Tangent bounds for a 3D quantum dot with 19 electrons (11 up, 8 down) at coupling 1/4

In the 3D continuum and in oscillator units, 19 electrons (11 up, 8 down) have H = Σ (pᵢ² + rᵢ²)/2 + Σ 1/(4rᵢⱼ), with 171 pairs. Bound the lowest energy E.

Final and intermediate bounds are rounded outwards (lower ones down, upper ones up), with their coefficients rounded in the safe direction. Gaps come from the printed bounds.

1. No repulsion. The shells hold 1, 3, 6, 1 up and 1, 3, 4 down, with 29 quanta in all, so E ≥ 29 + 57/2 = 57.5.

2. One tangent. 1/r is convex in r², so 1/r ≥ 3/(2d) − r²/(2d³) for any d > 0, which leaves a solvable oscillator. The sum of rᵢⱼ² is the particle number times the sum of squared distances from the centre of mass, so only the relative modes soften, to a frequency Ω. Here Ω² = 1 − 4.75/d³ and the constant is 64.125/d. Filling shells, the relative modes give at least 56Ω. At and near the optimized d:
d = 2.4: Ω = √(1 − 4.75/2.4³) ≥ 0.8101 and E ≥ 3/2 + 56·0.8101 + 64.125/2.4 ≥ 73.58
d = 2.7: Ω = √(1 − 4.75/2.7³) ≥ 0.8710 and E ≥ 3/2 + 56·0.8710 + 64.125/2.7 ≥ 74.02
d = 3.3: Ω = √(1 − 4.75/3.3³) ≥ 0.9315 and E ≥ 3/2 + 56·0.9315 + 64.125/3.3 ≥ 73.09

3. Onsager's smearing. Smear each electron over a ball of radius 0.37R, which can only lower the repulsion, and add an opposite ball of charge 19 and radius R at their centre of mass. The field's energy is positive, a ball's own is 0.6Q²/radius, and the big one's potential at a distance s is at least 19(3R² − s²)/(2R³). So Σ 1/rᵢⱼ ≥ C/R − Σ rᵢⱼ²/(2R³), with C = 1.5·19² − 0.3·19²·0.37² − 0.6·19² − 0.6·19/0.37 ≥ 279.2, where step 2 had 256.5.
R = 2.6: Ω = √(1 − 4.75/2.6³) ≥ 0.8542 and E ≥ 3/2 + 56·0.8542 + 69.8/2.6 ≥ 76.18

4. A determinant. Fill the unit oscillator's orbitals, labelled by Cartesian quanta: (0,0,0) (1,0,0) (0,1,0) (0,0,1) (2,0,0) (1,1,0) (1,0,1) (0,2,0) (0,1,1) (0,0,2) (1,1,1) for spin up; (0,0,0) (1,0,0) (0,1,0) (0,0,1) (1,1,0) (1,0,1) (0,2,0) (0,1,1) for spin down. The pair distribution follows from the form factors ⟨a|e^(ik·r)|b⟩, quoted without e^(−x/2), where x = k²/2. Each mode contributes the Laguerre polynomial Lₙ(y) on the diagonal, and the squared modulus (m!/n!)y^(n−m)[Lₘ^(n−m)(y)]² between m < n quanta, with y half the square of that component of k.
Averaged over directions, the square of the diagonal form factors' sum is 361 − 1102x/3 + 131.8x² − 2084x³/105 + 11x⁴/9 − 74x⁵/3465 + x⁶/5005.
Exchange removes the sum of all squared moduli, 11 + 5.2x² − 29x³/35 + 31x⁴/140 + x⁵/231 + x⁶/5005 (spin up) and 8 + 47x²/15 − 13x³/35 + 139x⁴/1260 (spin down).
Halving the rest, Σ⟨e^(ik·rᵢⱼ)⟩ = (171 − 551x/3 + 926x²/15 − 979x³/105 + 187x⁴/420 − 89x⁵/6930)e^(−x). By Fourier transformation, xʲe^(−x) adds to ⟨rˢ⟩ the Gaussian's value times (−s/2)(1 − s/2)…(j − 1 − s/2).
In Σ⟨1/rᵢⱼ⟩ the powers of x count as 1, 1/2, 3/4, 15/8, … times √(2/π), which gives (171 − 551/6 + 46.3 − 979/56 + 187/64 − 267/704)·√(2/π) ≤ 88.188.
No particle can lose a quantum, so the centre of mass is in its ground state, and the relative motion has the oscillator energy 29 + 27 = 56, half of it kinetic.

5. The upper bound. Stretching only the relative coordinates by t gives ⟨H⟩ ≤ 3/2 + 28/t² + 28t² + 22.047/t. At t = 1.1, E ≤ 78.57.

Result: 76.18 ≤ E ≤ 78.57. Relative to the trial energy's rise above step 1, 21.07, the gaps are 21.6% (one tangent) and 11.3% (Onsager). The trial state's pairs have an rms distance of 1.1·√(19·56/171) ≈ 2.74 and a mean 1/r of 0.469, where step 2's tangent at d = 2.7 credits them with 0.365.

The smearing and the same determinant at other couplings, with gaps relative to the upper bound's rise above 115/2:
Coupling 0.05: 61.3593 ≤ 3/2 + 56·√(1 − 0.95/2.43³) + 13.96/2.43 ≤ E ≤ 3/2 + 28(1.02² + 1/1.02²) + 4.4094/1.02 ≤ 61.8669, a gap of 11.6%
Coupling 0.15: 68.887 ≤ 3/2 + 56·√(1 − 2.85/2.5³) + 41.88/2.5 ≤ E ≤ 3/2 + 28(1.06² + 1/1.06²) + 13.2282/1.06 ≤ 70.361, a gap of 11.5%
Coupling 0.375: 85.008 ≤ 3/2 + 56·√(1 − 7.125/2.7³) + 104.7/2.7 ≤ E ≤ 3/2 + 28(1.14² + 1/1.14²) + 33.0705/1.14 ≤ 88.444, a gap of 11.1%
Coupling 0.625: 101.80 ≤ 3/2 + 56·√(1 − 11.875/2.86³) + 174.5/2.86 ≤ E ≤ 3/2 + 28(1.22² + 1/1.22²) + 55.1175/1.22 ≤ 107.17, a gap of 10.8%
Coupling 1.25: 139.97 ≤ 3/2 + 56·√(1 − 23.75/3.23³) + 349/3.23 ≤ E ≤ 3/2 + 28(1.4² + 1/1.4²) + 110.235/1.4 ≤ 149.41, a gap of 10.3%